Pair creation of bosons on a graph of six sites and six bonds

The a are boson annihilation operators. Enclose the lowest eigenvalue E₀ of
  (a) H = 10a₁†a₁ + 10a₂†a₂ + 12a₃†a₃ + 12a₄†a₄ + 12a₅†a₅ + 12a₆†a₆ + (3a₁a₂ + 3a₂a₃ + a₃a₄ + 2a₃a₅ + 2a₄a₆ + 3a₅a₆ + h.c.)
  (b) H = 14a₁†a₁ + 14a₂†a₂ + 10a₃†a₃ + 10a₄†a₄ + 10a₅†a₅ + 10a₆†a₆ + (3a₁a₂ + 4a₂a₃ + 4a₃a₄ + 4a₃a₅ + 3a₄a₆ + 3a₅a₆ + h.c.)
  (c) H = 7a₁†a₁ + 8a₂†a₂ + 7a₃†a₃ + 8a₄†a₄ + 8a₅†a₅ + 8a₆†a₆ + (4a₁a₂ + 2a₂a₃ + 2a₃a₄ + 2a₃a₅ + 2a₄a₆ + 2a₅a₆ + h.c.)

Bounds are rounded outwards (lower ones down, upper ones up). Percentages come from the rounded numbers as printed.

(a) Write |A|² for A†A, and share each pair term between the squares of its two sites:
  |6a₁ + a₂†|² = 1 + 36a₁†a₁ + a₂†a₂ + (6a₁a₂ + h.c.)
  |a₁† + 6a₂ + a₃†|² = 2 + a₁†a₁ + 36a₂†a₂ + a₃†a₃ + (6a₁a₂ + a₃†a₁ + 6a₂a₃ + h.c.)
  |3a₂† + 22a₃ + a₄† + 2a₅†|² = 14 + 9a₂†a₂ + 484a₃†a₃ + a₄†a₄ + 4a₅†a₅ + (66a₂a₃ + 3a₄†a₂ + 6a₅†a₂ + 22a₃a₄ + 44a₃a₅ + 2a₅†a₄ + h.c.)
  |a₃† + 22a₄ + 2a₆†|² = 5 + a₃†a₃ + 484a₄†a₄ + 4a₆†a₆ + (22a₃a₄ + 2a₆†a₃ + 44a₄a₆ + h.c.)
  |2a₃† + 22a₅ + 3a₆†|² = 13 + 4a₃†a₃ + 484a₅†a₅ + 9a₆†a₆ + (44a₃a₅ + 6a₆†a₃ + 66a₅a₆ + h.c.)
  |2a₄† + 3a₅† + 22a₆|² = 13 + 4a₄†a₄ + 9a₅†a₅ + 484a₆†a₆ + (6a₅†a₄ + 44a₄a₆ + 66a₅a₆ + h.c.)
Subtracting these from H with weights 1/4, 1/4, 1/44, 1/44, 1/44, 1/44 leaves R, where
  44R = −78 + 33a₁†a₁ + 24a₂†a₂ + 28a₃†a₃ + 39a₄†a₄ + 31a₅†a₅ + 31a₆†a₆ − (11a₃†a₁ + 3a₄†a₂ + 6a₅†a₂ + 8a₆†a₃ + 8a₅†a₄ + h.c.).
Its quadratic part is diagonally dominant, hence nonnegative, so E₀ ≥ −39/22 ≥ −1.7728.

For an upper bound, take (15 − 2a₁†a₂† − 2a₂†a₃† − a₃†a₄† − a₃†a₅† − a₄†a₆† − 2a₅†a₆†)|0⟩. With amplitudes v₀ and vᵢⱼ, pair couplings g and frequencies ω, the energy is 2v₀Σ gᵢⱼvᵢⱼ + Σ (ωᵢ + ωⱼ)vᵢⱼ² over the squared norm. So ⟨H⟩ = [30·(−23) + 20·4 + 22·4 + 24 + 24 + 24 + 24·4]/240 = −1.475.

Hence −1.7728 ≤ E₀ ≤ −1.475, a gap of 20% of the trial energy's depth below the vacuum (at 0). Numerically (uncertified) E₀ ≈ −1.6819, so the upper bound has 69% of the slack.

(b) Take
  |8a₁ + a₂†|² = 1 + 64a₁†a₁ + a₂†a₂ + (8a₁a₂ + h.c.)
  |3a₁† + 24a₂ + 5a₃†|² = 34 + 9a₁†a₁ + 576a₂†a₂ + 25a₃†a₃ + (72a₁a₂ + 15a₃†a₁ + 120a₂a₃ + h.c.)
  |3a₂† + 16a₃ + 4a₄† + 4a₅†|² = 41 + 9a₂†a₂ + 256a₃†a₃ + 16a₄†a₄ + 16a₅†a₅ + (48a₂a₃ + 12a₄†a₂ + 12a₅†a₂ + 64a₃a₄ + 64a₃a₅ + 16a₅†a₄ + h.c.)
  |4a₃† + 16a₄ + 3a₆†|² = 25 + 16a₃†a₃ + 256a₄†a₄ + 9a₆†a₆ + (64a₃a₄ + 12a₆†a₃ + 48a₄a₆ + h.c.)
  |4a₃† + 16a₅ + 3a₆†|² = 25 + 16a₃†a₃ + 256a₅†a₅ + 9a₆†a₆ + (64a₃a₅ + 12a₆†a₃ + 48a₅a₆ + h.c.)
  |3a₄† + 3a₅† + 16a₆|² = 18 + 9a₄†a₄ + 9a₅†a₅ + 256a₆†a₆ + (9a₅†a₄ + 48a₄a₆ + 48a₅a₆ + h.c.)
Subtracting these from H with weights 3/16, 1/48, 1/32, 1/32, 1/32, 1/32 leaves R, where
  96R = −413 + 174a₁†a₁ + 147a₂†a₂ + 46a₃†a₃ + 117a₄†a₄ + 117a₅†a₅ + 138a₆†a₆ − (30a₃†a₁ + 36a₄†a₂ + 36a₅†a₂ + 72a₆†a₃ + 75a₅†a₄ + h.c.).
The quadratic part of 96R is (6/23)|−12a₃ + 23a₆|² + (6/29)|29a₁ − 5a₃|² + (2176/667)|a₃|² + (1/13)|−12a₂ + 39a₄ − 25a₅|² + (128/91)|−6a₂ + 7a₅|² + (597/7)|a₂|², so E₀ ≥ −413/96 ≥ −4.3021.

For an upper bound, take (16 − 2a₁†a₂† − 2a₂†a₃† − 3a₃†a₄† − 3a₃†a₅† − 2a₄†a₆† − 2a₅†a₆†)|0⟩. So ⟨H⟩ = [32·(−50) + 28·4 + 24·4 + 20·9 + 20·9 + 20·4 + 20·4]/290 = −436/145 ≤ −3.0068.

Hence −4.3021 ≤ E₀ ≤ −3.0068, a gap of 43% of the trial energy's depth below the vacuum (at 0). Numerically E₀ ≈ −4.1485, so the upper bound has 88% of the slack.

(c) Take
  |3a₁ + a₂†|² = 1 + 9a₁†a₁ + a₂†a₂ + (3a₁a₂ + h.c.)
  |2a₁† + 7a₂ + a₃†|² = 5 + 4a₁†a₁ + 49a₂†a₂ + a₃†a₃ + (14a₁a₂ + 2a₃†a₁ + 7a₂a₃ + h.c.)
  |a₂† + 6a₃ + a₄† + a₅†|² = 3 + a₂†a₂ + 36a₃†a₃ + a₄†a₄ + a₅†a₅ + (6a₂a₃ + a₄†a₂ + a₅†a₂ + 6a₃a₄ + 6a₃a₅ + a₅†a₄ + h.c.)
  |a₃† + 7a₄ + a₆†|² = 2 + a₃†a₃ + 49a₄†a₄ + a₆†a₆ + (7a₃a₄ + a₆†a₃ + 7a₄a₆ + h.c.)
  |a₃† + 7a₅ + a₆†|² = 2 + a₃†a₃ + 49a₅†a₅ + a₆†a₆ + (7a₃a₅ + a₆†a₃ + 7a₅a₆ + h.c.)
  |a₄† + a₅† + 7a₆|² = 2 + a₄†a₄ + a₅†a₅ + 49a₆†a₆ + (a₅†a₄ + 7a₄a₆ + 7a₅a₆ + h.c.)
Subtracting these from H with weights 2/3, 1/7, 1/6, 1/7, 1/7, 1/7 leaves R, where
  42R = −115 + 18a₁†a₁ + 7a₂†a₂ + 24a₃†a₃ + 29a₄†a₄ + 29a₅†a₅ + 30a₆†a₆ − (12a₃†a₁ + 7a₄†a₂ + 7a₅†a₂ + 12a₆†a₃ + 13a₅†a₄ + h.c.).
The quadratic part of 42R is 2|3a₁ − 2a₃|² + |4a₃ − 3a₆|² + 21|a₆|² + 7|a₂ − a₄ − a₅|² + (2/11)|11a₄ − 10a₅|² + (42/11)|a₅|², so E₀ ≥ −115/42 ≥ −2.7381.

For an upper bound, take (9 − 2a₁†a₂† − a₂†a₃† − a₃†a₄† − a₃†a₅† − a₄†a₆† − a₅†a₆†)|0⟩. So ⟨H⟩ = [18·(−18) + 15·4 + 15 + 15 + 15 + 16 + 16]/90 = −187/90 ≤ −2.0777.

Hence −2.7381 ≤ E₀ ≤ −2.0777, a gap of 32% of the trial energy's depth below the vacuum (at 0). Numerically E₀ ≈ −2.6263, so the upper bound has 83% of the slack.